Free energy of the Ising ferromagnet on the triangular lattice with two types of bond

The infinite triangular lattice has a site at each integer (x,y). Sites that differ by (1,0) or (0,1) share a bond of type 1, and those that differ by (1,−1) share a bond of type 2. Each site has a spin + or −, and δᵢⱼ is 1 for equal spins and 0 otherwise. The Boltzmann weight has a factor (8/7)^δᵢⱼ for each bond of type 1 and (4/3)^δᵢⱼ for each bond of type 2. Up to a shift of the energy's zero, that is H = −ΣJσᵢσⱼ with βJ₁ = 0.067 and βJ₂ = 0.144. Z sums these weights on a box of N sites with free boundaries. Bound p = lim (ln Z)/N, which is −βf per site.

Bounds are rounded outwards (lower ones down, upper ones up). Gaps and percentages come from the printed numbers.

The best product state found is uniform. By Gibbs–Bogoliubov, p is at least any state's entropy plus its mean log weight, here ln 2 + ln(8/7) + (1/2) ln(4/3), so p ≥ 0.9705.

Order the sites by y, then x, and write the weight as a product of one factor W per site, which depends on that site and on a few earlier ones, its shield. Summing over the last site turns its W into a number R(shield), and so on backwards, so each site multiplies Z by between min R and max R. Moving a positive factor from some sites in one W to their translates in another leaves p unchanged, and can make R more even. Site 0 is the origin, and its shield is the first k of 1, 2, … = (−1,0), (1,−1), (0,−1), (2,−1), (3,−1), (−2,0), (4,−1), (−3,0), (5,−1), (−4,0), (6,−1), (−5,0), (7,−1). Shield states are listed up to reversing all spins.

With nothing moved, only the sites that interact with site 0 matter.
W = (8/7)^(δ₀₁ + δ₀₃) · (4/3)^δ₀₂, so R(+++) = 256/147 + 1 = 403/147, R(++−) = R(+−−) = 32/21 + 8/7 = 8/3, R(+−+) = 64/49 + 4/3 = 388/147.
Hence 388/147 ≤ e^p ≤ 403/147, and 0.970 ≤ p ≤ 1.009.

At k = 3, move factors from 1,3 to 0,2 and 2,3 to 0,1.
W = (8/7)^(δ₀₁ + δ₀₃) · (4/3)^δ₀₂ · (88/87)^(δ₀₂ − δ₁₃) · (48/47)^(δ₀₁ − δ₂₃), so R(+++) = 1.7415 + 0.9680 ≈ 2.710, R(++−) = 1.574 + 1.143 = 2.717, R(+−+) = 1.319 + 1.333 = 2.652, R(+−−) = 1.143 + 1.509 = 2.652.
Hence, rounding outwards, 2.652 ≤ e^p ≤ 2.717, and 0.975 ≤ p ≤ 1.000.

At k = 4, move factors from 1,2 to 0,4; 1,3 to 0,2 and 2,3 to 0,1.
W = (8/7)^(δ₀₁ + δ₀₃) · (4/3)^δ₀₂ · (46/45)^(δ₀₄ − δ₁₂) · (96/95)^(δ₀₂ − δ₁₃) · (48/47)^(δ₀₁ − δ₂₃), so R(++++) = 2.6894, R(+++−) = 1.7036 + 0.9690 = 2.6726, R(++−+) = 1.5726 + 1.1180 = 2.6906, R(++−−) = 2.6813, R(+−++) = 2.6827, R(+−+−) = 2.6830, R(+−−+) = 2.6760, R(+−−−) = 2.6841.
Hence, rounding outwards, 2.6726 ≤ e^p ≤ 2.6907, and 0.9830 ≤ p ≤ 0.9899.

Next, arbitrary moved factors are optimized for each side separately, the lower one by a local search. The upper bound is then the Markov entropy decomposition, which replaces the entropy per site by that of a site given its shield. Gaps are relative to Δ = p − 0.9705, the gain over uniformly random states, which is 0.0163 at the midpoint of the best bounds.
k | shield states | p ≥ | p ≤ | gap/Δ | time
3 | 4 | 0.975 | 0.998 | 141% | 0.05 s
4 | 8 | 0.9858 | 0.9878 | 12% | 0.06 s
5 | 16 | 0.9860 | 0.9877 | 10% | 0.06 s
6 | 32 | 0.98670 | 0.98690 | 1.2% | 0.07 s
7 | 64 | 0.98672 | 0.98688 | 0.98% | 0.09 s
9 | 256 | 0.986792 | 0.986808 | 0.098% | 0.1 s
11 | 1,024 | 0.9867994 | 0.9868011 | 0.010% | 0.4 s
13 | 4,096 | 0.98680013 | 0.98680032 | 0.0012% | 8 s

Adding (2,−1) at k = 4 divides the gap by 12, while adding (3,−1) at k = 5 removes 15% of it. The Bethe approximation, 0.9853, lies 9.2% of Δ below the best lower bound. At k = 9, the upper bound is 1.009 with nothing moved, no better with one-site factors, 0.986822 with pairs, no better with triples and 0.986808 with four-site factors, as with all factors.

The local distribution that attains the k = 13 upper bound has, uncertified, ⟨δᵢⱼ⟩ = 0.545 on type 1 and ⟨δᵢⱼ⟩ = 0.577 on type 2, against 0.500 and 0.500 in the product state. With the weight (4/3)^(δᵢⱼ) changed to w^(δᵢⱼ), the bounds on p are these.
w | product state ≥ | k = 9 ≥ | k = 9 ≤
11/10 | 0.874 | 0.8803902 | 0.8803931
6/5 | 0.917 | 0.9273571 | 0.9273640
5/4 | 0.938 | 0.9500533 | 0.9500628
4/3 | 0.970 | 0.986792 | 0.986808
3/2 | 1.029 | 1.056528 | 1.056559
5/3 | 1.082 | 1.121807 | 1.121859
5/2 | 1.305 | 1.39739 | 1.39770